Two-sided bounds on the π ionization energies of 3-methylindole

3-Methylindole, C₉H₉N, has the SMILES Cc1c[nH]c2ccccc12, whose order numbers its heavy atoms. Its heavy atoms are held planar, with these (x, y, z) in Å and their images under x → −x: C1 (0, −1.27, −2.45), C2 (0, −0.14, −1.47), C3 (0, 1.20, −1.75), N4 (0, 1.94, −0.58), C5 (0, 1.07, 0.50), C6 (0, 1.32, 1.87), C7 (0, 0.22, 2.73), C8 (0, −1.09, 2.23), C9 (0, −1.34, 0.86), C10 (0, −0.25, −0.03), H on C1 (0.88, −1.92, −2.33), H on C1 (0, −0.90, −3.49). The other hydrogens lie on the outer bisectors, with C–H = 1.09 Å and N–H = 1.01 Å. π means odd in x. Ĥ is the Coulomb Hamiltonian of 8 of its 12 valence π electrons (62 electrons in all are frozen) in 8 orbitals: π₃² π₄² π₅² π₆² of Hartree–Fock (RHF) in 6-31G, and the lowest 4 of the 5 virtual π combinations closest to the STO-3G space. Its rounded integrals define a finite-basis problem, not the continuum one. Energies are in eV, with totals counted from E(RHF) = −400.356 Eh. The Fock levels are π₃ −12.53 (22% on C8), π₄ −10.08, π₅ −8.11 (28% on C8), π₆ −7.43 (22% on C2), π₇ 5.73 (23% on C9), π₈ 7.10 (31% each on C5 and C8), π₉ 9.09 (31% on C2) and π₁₀ 12.98 (20% on C10). Percentages are uncertified weights of orbitals on atoms and, below, of vectors in excitations i → a of the RHF determinant (only the largest are listed).

ψ is the lowest of 1764 ¹A′ states (in Cs). Bound the vertical ionization energies I₁ ≤ I₂ ≤ …, counted within each symmetry, to ²A″ states of C₉H₉N⁺ in the same orbitals, with trial spaces of up to n + 1 holes and n particles (1h, 2h1p, …) and sharp floors under higher levels. Bounds are rounded outwards. Widths are taken from the printed bounds; other table entries, intermediate steps and diagnostics use unrounded values.

As exceptions, the intervals for I + ε and comparisons between bounds come from the printed numbers. In the tables, the Ritz value θ₁ is an upper bound, and so is rounded up.

A converged Temple bound fixes ψ's energy at −2.0870. Counted from there, Ritz values θ_j are upper bounds on I_j. Let W be the Gram matrix of their residuals, with W₁₁ = σ₁². Let β_m be level m + 1, rounded down after an untimed diagonalization and proved by a Cholesky factorization, so that I_(m+1) ≥ β_m. If θ_m < β_m, the eigenvalues of the m×m matrix θ_j δ_jk − W_jk/√((β_m − θ_j)(β_m − θ_k)) are lower bounds on I₁ to I_m (Lehmann; Temple for m = 1).

²A″ has 2352 states, beginning with 88% π₆ hole, 87% π₅ hole, 84% π₄ hole and 69% π₃ hole, and β₁ = 8.04, β₂ = 9.78 and β₃ = 11.31. The bare π₆ hole has θ = 7.433 + 2.087, and 22% of its variance is from 2h1p terms; its largest part is 8.4% π₅² π₆ → π₈². At 3h2p, θ₁ = 7.610, θ₂ = 8.173, W₁₁ = 4.313, W₂₂ = 4.700 and |W₁₂| = 0.1790. Temple gives I₁ ≥ 7.610 − 4.313/(8.04 − 7.610) ≈ −2.5. For m = 2 the diagonal is 7.610 − 4.313/2.170 = 5.62 and 8.173 − 4.700/1.607 = 5.25, and the coupling 0.1790/√(2.170×1.607) = 0.0959, so I₁ ≥ 5.22 and I₂ ≥ 5.64.
space | size | ms | θ₁ | σ₁ | I₁ ≥ (m = 1) | I₁ ≥ (m = 2) | I₁ ≥ (m = 3) | I₂ without β₁ | I₃ without β₂
1h | 4 | 12 | 9.53 | 6.35 | – | – | – | ≤ 10.20 | ≤ 12.17
2h1p | 68 | 8 | 8.86 | 5.51 | – | −89.96 | – | [−24.10, 9.47] | ≤ 11.31
3h2p | 412 | 16 | 7.61 | 2.08 | −2.42 | 5.22 | 6.05 | [6.45, 8.18] | [6.69, 9.94]
4h3p | 1176 | 180 | 7.54 | 1.37 | 3.80 | 6.68 | 7.01 | [7.44, 8.09] | [8.30, 9.84]
5h4p | 1940 | 810 | 7.493 | 0.279 | 7.350 | 7.458 | 7.472 | [8.008, 8.043] | [9.718, 9.784]
6h5p | 2284 | 1400 | 7.4920 | 0.138 | 7.4570 | 7.4835 | 7.4869 | [8.0331, 8.0408] | [9.764, 9.783]
At 4h3p, m = 3 is 7.1 times as tight as Temple.

The best bounds, including those from β, compare with Koopmans' theorem (ε is the Fock level, as rounded) as follows, for the distinct tabulated levels enclosed to within 2 eV:
state | largest part | I | width/I | Koopmans' −ε | I + ε
1 ²A″ | 88% π₆ hole | [7.4869, 7.4920] | 0.068% | 7.43 | [0.0569, 0.0620]
2 ²A″ | 87% π₅ hole | [8.04, 8.0408] | 0.0099% | 8.11 | [−0.0700, −0.0692]
3 ²A″ | 84% π₄ hole | [9.78, 9.783] | 0.031% | 10.08 | [−0.300, −0.297]